Tsirelson's bound for a Bell operator with 6 + 4 observables

Hermitian operators Aᵢ on one system and Bⱼ on another all square to 1. Let E₀ be the least mean of H over all such operators and all states. Does the bound for numbers ±1 still hold?
  (a) H = A₁(B₁ + B₂ + B₃) + A₂(B₁ − B₂ + B₃) + A₃(B₁ − B₂ + B₄) + A₄(B₂ − B₃) + A₅(B₂ + B₃ + B₄) + A₆(B₃ + B₄)
  (b) H = A₁(B₁ + 2B₂ + B₃) + A₂(2B₁ + 2B₂ + 2B₃) + A₃(2B₁ − B₂ − B₄) + A₄(B₂ − B₃) + A₅(2B₂ − 2B₃ + B₄) + A₆(B₃ + 2B₄)
  (c) H = A₁(B₁ + 2B₂ + 2B₃) + A₂(B₁ + 2B₂ − 2B₃) + A₃(B₁ − B₂ + 2B₄) + A₄(2B₂ − 2B₃) + A₅(B₂ − 2B₃ − 2B₄) + A₆(3B₃ − B₄)

Bounds are rounded outwards (lower ones down, upper ones up). Percentages come from the rounded numbers as printed.

(a) Write H = Σ AᵢCᵢ. With numbers ±1, the best A's give −Σ|Cᵢ|, and B₁ = 1 loses nothing. The signs of the B's give Σ|Cᵢ| = 10 for ++++, 6 for +++−, 6 for ++−+, 8 for ++−−, 12 for +−++, 8 for +−+−, 6 for +−−+, 8 for +−−−. So classically H ≥ −12.

For operators, with braces for anticommutators,
  C₁² = 3 + {B₁, B₂} + {B₁, B₃} + {B₂, B₃}
  C₂² = 3 − {B₁, B₂} + {B₁, B₃} − {B₂, B₃}
  C₃² = 3 − {B₁, B₂} + {B₁, B₄} − {B₂, B₄}
  C₄² = 2 − {B₂, B₃}
  C₅² = 3 + {B₂, B₃} + {B₂, B₄} + {B₃, B₄}
  C₆² = 2 + {B₃, B₄}
Weights are chosen roughly in proportion to 1/√⟨Cᵢ²⟩ at a numerical minimum of ⟨H⟩. The anticommutators cancel or fit into squares: W = 4C₁² + 3C₂² + 3C₃² + 4C₄² + 4C₅² + 4C₆² = 58 − 2{B₁, B₂} + 7{B₁, B₃} + 3{B₁, B₄} + {B₂, B₃} + {B₂, B₄} + 8{B₃, B₄} = 95 − [(2B₁ + B₂ − B₃ − B₄)² + (1/6)(6B₁ − 5B₃ − B₄)² + (59/6)(B₃ − B₄)²] ≤ 95. As ⟨AᵢCᵢ⟩² ≤ ⟨Cᵢ²⟩, Cauchy–Schwarz gives ⟨H⟩² ≤ (1/4 + 1/3 + 1/3 + 1/4 + 1/4 + 1/4)·95 = 475/3, and E₀ ≥ −5√57/3 ≥ −12.5831.

In a singlet, spin components along unit vectors a and b have the mean product −a·b, so an Aᵢ along Cᵢ gives minus its length. With Pauli matrices Z and X, take B₁ = Z, B₂ = −(1/2)Z − (√3/2)X, B₃ = Z, B₄ = Z. Then
  C₁ = (3/2)Z − (√3/2)X, of length √3
  C₂ = (5/2)Z + (√3/2)X, of length √7
  C₃ = (5/2)Z + (√3/2)X, of length √7
  C₄ = −(3/2)Z − (√3/2)X, of length √3
  C₅ = (3/2)Z − (√3/2)X, of length √3
  C₆ = 2Z, of length 2
and ⟨H⟩ = −2 − 3√3 − 2√7 ≤ −12.4876, which breaks the classical bound.

Hence −12.5831 ≤ E₀ ≤ −12.4876, a gap of 20% of the trial state's violation of the classical bound (12.4876 − 12 = 0.4876).

(b) The signs of the B's give Σ|Cᵢ| = 14 for ++++, 14 for +++−, 12 for ++−+, 14 for ++−−, 12 for +−++, 14 for +−+−, 8 for +−−+, 12 for +−−−. So classically H ≥ −14.

For operators,
  C₁² = 6 + 2{B₁, B₂} + {B₁, B₃} + 2{B₂, B₃}
  C₂² = 12 + 4{B₁, B₂} + 4{B₁, B₃} + 4{B₂, B₃}
  C₃² = 6 − 2{B₁, B₂} − 2{B₁, B₄} + {B₂, B₄}
  C₄² = 2 − {B₂, B₃}
  C₅² = 9 − 4{B₂, B₃} + 2{B₂, B₄} − 2{B₃, B₄}
  C₆² = 5 + 2{B₃, B₄}
Then W = 2C₁² + C₂² + 2C₃² + 4C₄² + 2C₅² + 3C₆² = 77 + 4{B₁, B₂} + 6{B₁, B₃} − 4{B₁, B₄} − 4{B₂, B₃} + 6{B₂, B₄} + 2{B₃, B₄} = 105 − [(2/3)(3B₁ − 2B₂ − 3B₃ + 2B₄)² + (10/3)(B₂ − B₄)² + 2(B₃ + B₄)²] ≤ 105. So ⟨H⟩² ≤ (1/2 + 1 + 1/2 + 1/4 + 1/2 + 1/3)·105 = 1295/4, and E₀ ≥ −√1295/2 ≥ −17.9931.

Take B₁ = Z, B₂ = X, B₃ = Z, B₄ = X. Then
  C₁ = 2Z + 2X, of length 2√2
  C₂ = 4Z + 2X, of length 2√5
  C₃ = 2Z − 2X, of length 2√2
  C₄ = −Z + X, of length √2
  C₅ = −2Z + 3X, of length √13
  C₆ = Z + 2X, of length √5
and ⟨H⟩ = −5√2 − 3√5 − √13 ≤ −17.3848, which breaks the classical bound.

Hence −17.9931 ≤ E₀ ≤ −17.3848, a gap of 18% of the trial state's violation of the classical bound (17.3848 − 14 = 3.3848).

(c) The signs of the B's give Σ|Cᵢ| = 13 for ++++, 13 for +++−, 17 for ++−+, 19 for ++−−, 19 for +−++, 13 for +−+−, 13 for +−−+, 9 for +−−−. So classically H ≥ −19.

For operators,
  C₁² = 9 + 2{B₁, B₂} + 2{B₁, B₃} + 4{B₂, B₃}
  C₂² = 9 + 2{B₁, B₂} − 2{B₁, B₃} − 4{B₂, B₃}
  C₃² = 6 − {B₁, B₂} + 2{B₁, B₄} − 2{B₂, B₄}
  C₄² = 8 − 4{B₂, B₃}
  C₅² = 9 − 2{B₂, B₃} − 2{B₂, B₄} + 4{B₃, B₄}
  C₆² = 10 − 3{B₃, B₄}
Then W = 4C₁² + 2C₂² + 3C₃² + 3C₄² + 2C₅² + 4C₆² = 154 + 9{B₁, B₂} + 4{B₁, B₃} + 6{B₁, B₄} − 8{B₂, B₃} − 10{B₂, B₄} − 4{B₃, B₄} = 188 − [4(−B₁ + 2B₂ + B₃ + B₄)² + (B₁ − B₂ − 2B₄)²] ≤ 188. So ⟨H⟩² ≤ (1/4 + 1/2 + 1/3 + 1/3 + 1/2 + 1/4)·188 = 1222/3, and E₀ ≥ −20.1826.

Take B₁ = Z, B₂ = (3/5)Z + (4/5)X, B₃ = −X, B₄ = −X. Then
  C₁ = (11/5)Z − (2/5)X, of length √5
  C₂ = (11/5)Z + (18/5)X, of length √445/5
  C₃ = (2/5)Z − (14/5)X, of length 2√2
  C₄ = (6/5)Z + (18/5)X, of length 6√10/5
  C₅ = (3/5)Z + (24/5)X, of length 3√65/5
  C₆ = −2X, of length 2
and ⟨H⟩ ≤ −19.9155, which breaks the classical bound.

Hence −20.1826 ≤ E₀ ≤ −19.9155, a gap of 29% of the trial state's violation of the classical bound (19.9155 − 19 = 0.9155).